Spin conditions in density-matrix bounds: the diazomethane radical cation (H₂CNN⁺) with N1–N2 at 2.2 Å, (9e, 8o)

The model geometry is planar C2v, with these bond lengths in Å: C–N1 1.33; N1–N2 1.12; each C–H 1.09. Angles: C–N1–N2 180°, H1–C–N1 117°. From there N1–N2 is set to 2.2 Å, the pieces moving rigidly. H is the Coulomb Hamiltonian of 9 electrons in the 8 natural orbitals of a ²B₁ CASSCF/cc-pVDZ solution, with 6 inner orbitals (5 a₁, 1 b₂) kept full. This finite model is defined by its integrals in double precision, and its lower bounds say nothing about the continuum.

Orbitals (C2v labels; main atomic weights):
1 (a₁): N2 2s
2 (b₁): π(C–N1); N1 2p 63%, C 2p 37%
3 (a₁): σ(N1–N2); N1 2p 42%, N2 2p 26%, N1 2s 25%
4 (b₂): in-plane π(N1–N2); N2 2p 52%, N1 2p 45%
5 (b₁): N2 2pπ
6 (b₂): in-plane π*(N1–N2); N1 2p 50%, N2 2p 48%
7 (a₁): σ*(N1–N2); N2 2p 71%, N1 2p 15%
8 (b₁): π*(C–N1); C 2p 61%, N1 2p 36%

The determinant Φ with occupations |22221000⟩ and unpaired spins up lies at −147.1400 hartree. E is H's lowest doublet eigenvalue, in millihartree (mEh) from there, and −E will be called the correlation energy. How much does each way of imposing the spin tighten the lower bound, and can the bounds order the doublet and the quartet of this H?

Energy bounds are rounded outwards (lower ones down, upper ones up). The gaps and percentages that follow come from the printed numbers.

⟨H⟩ is linear in the one- and two-electron density matrices (the moments), so its minimum under conditions that every state obeys is a lower bound, here certified in interval arithmetic. The minimizing moments are called the optimum. With annihilators a, occupations n = a†a and their total N, ⟨B†B⟩ ≥ 0 for any linear combination B of monomials aa (D), a†a† (Q) or a†a (G). For aaa (T1) or a†aa (T2), the three-electron terms cancel in ⟨B†B + BB†⟩ ≥ 0. T2′ is ⟨B†B + CC†⟩ ≥ 0, where C is of type a†aa and B adds single annihilators to it.

Full CI (602 ²B₁ functions) gives a state Ψ with the leading weights |22221000⟩ 0.402, |22201200⟩ 0.214, |22211100⟩ 0.176, |22111110⟩ 0.049, |22021020⟩ 0.020, |20221002⟩ 0.019 and occupations 1.992, 1.878, 1.792, 1.209, 1.000, 0.791, 0.214, 0.122. With such a weight, Φ may lie well above the Hartree–Fock determinant, which would make relative gaps look smaller. Ψ proves E ≤ −342.60 and is numerically exact, so a lower bound's gap to that is its own slack. The lowest quartet (⁴B₁, led by |22211100⟩ 0.783, |22011120⟩ 0.045) is at most −328.98 and the lowest sextet (⁶B₁, led by |22111110⟩ 0.880, |20111112⟩ 0.045) is at most −241.9.

With only ⟨X(N − 9)⟩ = 0, for X = 1 or a†a, every spin is admitted. ⟨X(S_z − 1/2)⟩ = 0 admits every S ≥ 1/2. ⟨S²⟩ = 3/4 can also be put on spin-averaged moments. One can also fix ⟨S²⟩ together with any S_z of the doublet. In the top component, S_z = 1/2, which is Ψ's and has 5 ↑ and 4 ↓ electrons, ⟨S₋S₊⟩ = 3/4 − 1/2×3/2 = 0, so ⟨XS₊⟩ = 0 as well.

Lower bounds on E, with gaps over the correlation energy (– was not run):
imposed | moments | DQG | DQG+T1 | DQG+T1+T2′ | seconds | ⟨S²⟩ at DQG
no spin | 337 | −381.8 (11%) | −362.54 (5.8%) | −346.93 (1.3%) | 0.1/0.3/2.1 | 0.65
S², averaged | 337 | −381.8 (11%) | −362.16 (5.7%) | −346.89 (1.3%) | 0.1/0.3/2.3 | 0.75
S_z = 1/2 alone | 840 | −378.1 (10%) | −358.85 (4.7%) | – | 0.8/1.6 | 1.18
S², S_z = 1/2, S₊ | 840 | −374.7 (9.4%) | −357.49 (4.3%) | −345.33 (0.80%) | 0.7/1.4/9.5 | 0.75

The top component closes 18% of the averaged DQG gap.

With S_z = 1/2 alone, the DQG optimum breaks ⟨XS₊⟩ = 0 for X = a†₅↓a₅↑.
term of XS₊ | Ψ | that optimum
a†₁↑a†₅↓a₅↑a₁↓ | 0.000 | 0.002
a†₂↑a†₅↓a₅↑a₂↓ | −0.004 | −0.005
a†₃↑a†₅↓a₅↑a₃↓ | −0.015 | 0.000
a†₄↑a†₅↓a₅↑a₄↓ | −0.058 | 0.002
n₅↓ − n₅↑n₅↓ | 0.157 | 0.228
a†₅↓a†₆↑a₆↓a₅↑ | −0.065 | −0.010
a†₅↓a†₇↑a₇↓a₅↑ | −0.011 | 0.005
a†₅↓a†₈↑a₈↓a₅↑ | −0.005 | −0.008
sum | −0.001 (0 before rounding) | 0.214

Even in the top component, the DQG optimum violates T1, for example on orbitals 5 [N2 2pπ] and 7 [σ*(N1–N2)]. For B = a₇↑a₅↓a₅↑ (braces are anticommutators), {B†, B} = n₅↑n₅↓n₇↑ + (1−n₅↑)(1−n₅↓)(1−n₇↑) = 1 − n₅↑ − n₅↓ − n₇↑ + n₅↑n₅↓ + n₅↑n₇↑ + n₅↓n₇↑ has the mean 0.001 in Ψ, but −0.017 in that optimum. Alone, this inequality gives E ≥ −374.5, closing 0.6% of the gap.

There too, the DQG optimum violates T2, for example on orbitals 3 [σ(N1–N2)] and 5 [N2 2pπ]. For B = a†₃↑a₅↓a₅↑, {B†, B} = (1−n₃↑)n₅↑n₅↓ + n₃↑(1−n₅↑)(1−n₅↓) = n₃↑ − n₃↑n₅↑ − n₃↑n₅↓ + n₅↑n₅↓ has the mean 0.001 in Ψ, but −0.018 in that optimum. Alone, this inequality gives E ≥ −374.4, closing 0.9% of the gap.

With averaged moments, the DQG optimum violates T1, for example on orbitals 4 [in-plane π(N1–N2)] and 6 [in-plane π*(N1–N2)]. For B = a₆↑a₄↓a₄↑, {B†, B} = n₄↑n₄↓n₆↑ + (1−n₄↑)(1−n₄↓)(1−n₆↑) = 1 − n₄↑ − n₄↓ − n₆↑ + n₄↑n₄↓ + n₄↑n₆↑ + n₄↓n₆↑ has the mean 0.001 in the averaged Ψ, but −0.026 in that optimum.

The quartet is bounded with averaged moments and ⟨S²⟩ = 15/4. With the top component's bounds and the two trial energies, that encloses its height above the doublet.
conditions | quartet ≥ | at least | at most
DQG | −372.5 | −372.5 − (−342.60) = −29.90 | −328.98 − (−374.7) = 45.72
DQG+T1 | −348.65 | −348.65 − (−342.60) = −6.05 | −328.98 − (−357.49) = 28.51
DQG+T1+T2′ | −334.28 | −334.28 − (−342.60) = 8.32 | −328.98 − (−345.33) = 16.35
DQG+T1+T2′ proves that the doublet is the lower of the two in these orbitals, and the last rung pins the splitting to a width of 8.03, or 59% of the trial energies' difference.